How strongly is ¹¹B⁺–⁴⁰Ar bound?

Let ρ = r/(2.4 Å) > 0 be the scaled separation in ¹¹B⁺–⁴⁰Ar, and u = 1/ρ. At rotational quantum number J, in cm⁻¹,

H = −B d²/dρ² + BJ(J + 1)u² + V, B = 0.3391, V = −2150u⁴ − 5580u⁶ − 4670u⁸ + 23360u¹⁰ − 17260u¹² + 3910u¹⁴.

B belongs to the reduced mass 8.631 daltons. V was fitted to counterpoise-corrected CCSD(T) energies in a diffuse triple-zeta basis from 1.9 to 7.1 Å (rms error 0.7% of the depth), so its coefficients are not the true long-range constants. The rounded numbers define H, whose continuum starts at 0.

Bound the lowest energy E at J = 0, and find the highest J at which H has a negative eigenvalue. All claims are about this model, not about experiment.

Bounds, including the tabulated min U and any figure marked "at least" or "at most", are rounded outwards (lower ones down, upper ones up). The percentages below come from the printed numbers.

V is lowest at u = 0.9770 (r = 2.456 Å), so E ≥ −2410.2. The harmonic quantum there is 213.3. For any W(u), H = B(−d/dρ + W)(d/dρ + W) + U at J = 0, with U = V − 0.3391(W² + u² dW/du), so E ≥ min U. The wall 3910u¹⁴ keeps U bounded below only if W has degree at most 7, with a top coefficient of at most 108 in size. With a constant and one power, the bounds and their slack (the distance to the best upper bound below, −2305.0866) are:

W | min U | slack/zero-point energy (105)
83 − 85u | −2383 | 74%
83 − 88u² | −2355 | 48%
82.8 − 90u³ | −2328 | 22%
58 − 64u⁴ | −2335 | 28%
39 − 44u⁵ | −2347 | 40%
27 − 31u⁶ | −2358 | 50%
19 − 21.9u⁷ | −2369 | 61%

The best of these has U ≈ −2324.82 + 5053.95u³ − 2058.44u⁴ − 8326.71u⁶ − 4670.00u⁸ + 23360.00u¹⁰ − 17260.00u¹² + 3910.00u¹⁴, with minima −2324.8 at u = 0 and −2327.5 at u = 0.97. Each row below adds the power for which the search found the highest bound (the time is for its last solution alone):

added | W | min U | slack | time
u | 81.09 + 11.8u − 100.6u³ | −2322 | 16% | 400 ms
u⁷ | −20.68608 + 237.74426u − 252.21152u³ + 25.76475u⁷ | −2305.0951 | 0.0081% | 300 ms

From above, ρ^324 exp(−314.5ρ) has ⟨uⁿ⟩ = 629ⁿ(648 − n)!/648!. Its kinetic energy is 51.840 and ⟨V⟩ = −1926.502 − 4777.159 − 3843.799 + 18601.032 − 13379.694 + 2969.290, so E ≤ −2304.99. With the same exponential, Ritz's method gives −2305.084 with ρ^323 to ρ^326 and −2305.0866 with ρ^321 to ρ^330. The dissociation energy of ¹¹B⁺–⁴⁰Ar thus lies in [2305.0866, 2305.0951] cm⁻¹, at least 95.6% of the well's depth. The harmonic level, min V plus half the quantum or −2303.55, is too high by at least 1.5.

Rotation unbinds the pair once 0.3391J(J + 1) + U/u² ≥ 0 everywhere. With W = 0, V/u² ≥ −2745.30, which rules out J ≥ 90. With W = 88.4u − 113u³,

U/u² ≈ −2679.894 + 4739.630u² − 9909.968u⁴ − 4670.000u⁶ + 23360.000u⁸ − 17260.000u¹⁰ + 3910.000u¹² ≥ −2684.687,

and 0.3391·89·90 = 2716.191 rules out J ≥ 89. At J = 88, 60 powers of ρ give an energy of at most −3.83. So the last bound rotational level of ¹¹B⁺–⁴⁰Ar has J = 88.

Gaps and ratios use the printed bounds unless stated. Intermediate decimals and uncertified values are each rounded from full precision, but the harmonic level uses the printed min V and quantum. The final lower bound is that of the W with 4 adjustable terms.